Moment hierarchy for the spin-2 Heisenberg model on a six-coordinated trigonal net, J = (1, 0.5, 1)

Spins 2 sit on an infinite six-coordinated trigonal net. Its 3D cell has three sites (A1 to A3), and A2(−1,−1,0) is A2 shifted by (−1,−1,0) cells. Each cell's nine bonds form three symmetry classes:
class 1, J₁ = 1: A1–A2(−1,−1,0), A1–A3(−1,0,0), A2–A3(0,1,1) (making chains)
class 2, J₂ = 0.5: A1–A2, A1–A3(0,0,1), A2–A3 (making chains)
class 3, J₃ = 1: A1–A2(0,0,1), A1–A3, A2–A3(0,0,1) (making chains)
H = Σ J Sᵢ·Sⱼ counts each bond once, with ħ = 1. Bound the ground-state energy per site, e.

Bounds and proved ranges are rounded outwards (lower ends down, upper ends up), and a tiny safety margin can shift even round values. Gaps and percentages come from the printed numbers.

Let c₁, c₂, c₃ be the means of ⟨S·S⟩ over each class. Then e = c₁ + 0.5 c₂ + c₃. Adding angular momenta shows 2c₁ ≥ −10 on a two-arm star (A1, A3(−1,0,0), A2(−1,−1,0)), 2c₁ + 2c₃ ≥ −18 on a four-arm star (A1, A3, A2(0,0,1), A3(−1,0,0), A2(−1,−1,0)) and 2c₂ + c₃ ≥ −9 on a triangle (A1, A2, A3). Multiplying by 0.125, 0.375 and 0.25 and summing gives e ≥ −10.2500.

Any state bounds e from above. These repeat a unit along the given cell vectors, perhaps with commuting or disjoint gates on top, so that interval arithmetic can evaluate them on the infinite lattice.
optimized unit | repeated by | e ≤
nine unentangled spins | (1,1,3) (1,0,0) (0,1,0) | −6.3333
nine spins with 27 commuting gates exp(−iθSᶻSᶻ), one a bond, in local axes | (1,1,3) (1,0,0) (0,1,0) | −6.8896
three 6-site clusters | (1,2,1) (1,0,1) (1,0,−2) | −6.5817
three 6-site clusters joined by nine 2-site gates | (1,2,1) (1,0,1) (1,0,−2) | −6.7461

The matrix ⟨P†Q⟩ over any list of operators is positive semidefinite in every state. A ground state averaged over symmetries keeps its energy, so entries can be equated under translations and 6 point operations, and many vanish or coincide by spin symmetries and time reversal. Optimizing over the remaining entries, or moments, is a semidefinite program, whose dual certificate is verified in interval arithmetic. The list is centred on A1, with 1 included, and reach is the sum of an operator's sites' distances from the centre, in bonds. For example, with A1, A3(−1,0,0), A2 as sites 0 to 2, the matrix's real part, summed over components, includes
P \ Q | S₀ | S₁ | S₂ | iS₀×S₁ | iS₀×S₂
S₀ | 6 | c₁ | c₂ | −c₁ | −c₂
S₁ | c₁ | 6 | ⟨S₁·S₂⟩ | c₁ | 0
S₂ | c₂ | ⟨S₁·S₂⟩ | 6 | 0 | c₂
iS₀×S₁ | −c₁ | c₁ | 0 | 36 − c₁ − ⟨(S₀·S₁)²⟩ | 6⟨S₁·S₂⟩ − Re⟨(S₀·S₁)(S₀·S₂)⟩
iS₀×S₂ | −c₂ | 0 | c₂ | 6⟨S₁·S₂⟩ − Re⟨(S₀·S₁)(S₀·S₂)⟩ | 36 − c₂ − ⟨(S₀·S₂)²⟩

rung | operators added (how many) | moments | e ≥ | relative gap to −6.8896 | uncertified c₁, c₂, c₃ | seconds
1 | Sᵢ to reach 1 (7) | 10 | −12.1876 | 77% | −6.00, −0.75, −5.81 | <0.1
2 | Sᵢ to reach 2 (29) | 58 | −11.1962 | 63% | −5.20, −0.0003, −6.00 | <0.1
3 | Sᵢ·Sⱼ on bonds to reach 4 (49) | 280 | −11.1962 | 63% | −5.20, 0.0003, −6.00 | <0.1
4 | Sᵢ×Sⱼ on bonds to reach 2 (9) | 291 | −8.5464 | 24% | −3.96, −0.15, −4.50 | 0.1
5 | rank-2 SᵢSⱼ on bonds to reach 2 (9) | 291 | −8.5464 | 24% | −3.96, −0.15, −4.50 | <0.1
6 | products of spins two steps apart to reach 2 (102) | 1241 | −8.3634 | 21% | −3.88, −0.17, −4.39 | 0.8
7 | three-spin products to reach 2 (60) | 1387 | −8.3256 | 21% | −3.87, −0.13, −4.39 | 1
8 | Sᵢ to reach 3 (85); Sᵢ·Sⱼ on bonds to reach 5 (125); Sᵢ×Sⱼ on bonds to reach 4 (49); rank-2 SᵢSⱼ on bonds to reach 4 (49) | 4341 | −8.2155 | 19% | −3.82, −0.10, −4.35 | 20
Rank 2 is the symmetric traceless part of the tensor product, and pairs two steps apart get all three products. Three-spin products live on connected triples, as Sᵢ(Sⱼ·Sₖ) and Sᵢ·(Sⱼ×Sₖ). The levels of a two-arm star require 2c₃ ≥ −10, but rungs 1, 2 and 3 have −11.62, −12.00 and −12.00. Rung 4 has −9.00.

Starting from rung 7's −8.3256, each group of operators is either dropped or extended by one shell, and the extensions' gains were used to choose rung 8:
operators | e ≥ if dropped | next reach (how many) | moments | e ≥ if extended
Sᵢ | −8.5214 | 3 (85) | 2450 | −8.2549
Sᵢ·Sⱼ on bonds | −8.3506 | 5 (125) | 2520 | −8.3203
Sᵢ×Sⱼ on bonds | −8.3846 | 3 (33) | 1999 | −8.2600
rank-2 SᵢSⱼ on bonds | −8.3256 | 3 (33) | 1999 | −8.3256
products of spins two steps apart | −8.5084 | 3 (198) | 2617 | −8.3037
three-spin products | −8.3634 | not run | – | –
Dropping Sᵢ costs most, 0.1958 or 14% of that rung's gap. Of the extensions that were run, that of Sᵢ gains most, 0.0707 or 4.9% of that rung's gap. Adding Sᵢ×Sⱼ on bonds gained 2.6498 at first, but only 0.059 of that is lost by dropping them now.

Rung 8 raises the −10.2500 worked out above to −8.2155, with a separate certificate that isn't printed. So −8.2155 ≤ e ≤ −6.8896, which is 0.5563 to 1.8822 below the unentangled state's −6.3333. Minimizing and maximizing a mean under rung 7 and e ≤ −6.8896 bounds it too.
symmetry-averaged mean | rung 8, uncertified | best trial state | proved range
c₁ | −3.816 | −3.598 | −4.749 to −1.875
c₂ | −0.098 | 0.572 | −2.057 to 1.507
c₃ | −4.351 | −3.578 | −4.871 to −1.850
S·S on A1–A1(0,0,1) (2 steps) | 0.055 | not run | −3.940 to 3.667
S·S on A1–A3(−1,0,1) (2 steps) | 1.896 | not run | −2.021 to 3.826
S·S on A1–A1(0,1,0) (3 steps) | 3.174 | not run | ≥ −2.983
S·S on A1–A1(0,1,1) (3 steps) | 1.818 | not run | not run
S·S on A1–A3(−1,0,2) (4 steps) | 3.218 | not run | not run

At other values of the spin S, rung 7 and a state with commuting gates, its repeating unit and angles chosen afresh for each row, give these bounds, beside the rung's uncertified means, all divided by S²:
S | e/S² ≥ | e/S² ≤ | relative gap | c₁ | c₂ | c₃ | S·S on A1–A1(0,0,1)
1/2 | −2.8247 | −2.1712 | 30% | −1.31 | −0.13 | −1.45 | 0.11
1 | −2.3245 | −1.8671 | 24% | −1.08 | −0.07 | −1.21 | 0.07
3/2 | −2.1606 | −1.7700 | 22% | −1.00 | −0.05 | −1.13 | 0.05
5/2 | −2.0352 | −1.6941 | 20% | −0.95 | −0.02 | −1.08 | 0.02
3 | −2.0050 | −1.6753 | 20% | −0.93 | −0.02 | −1.06 | 0.02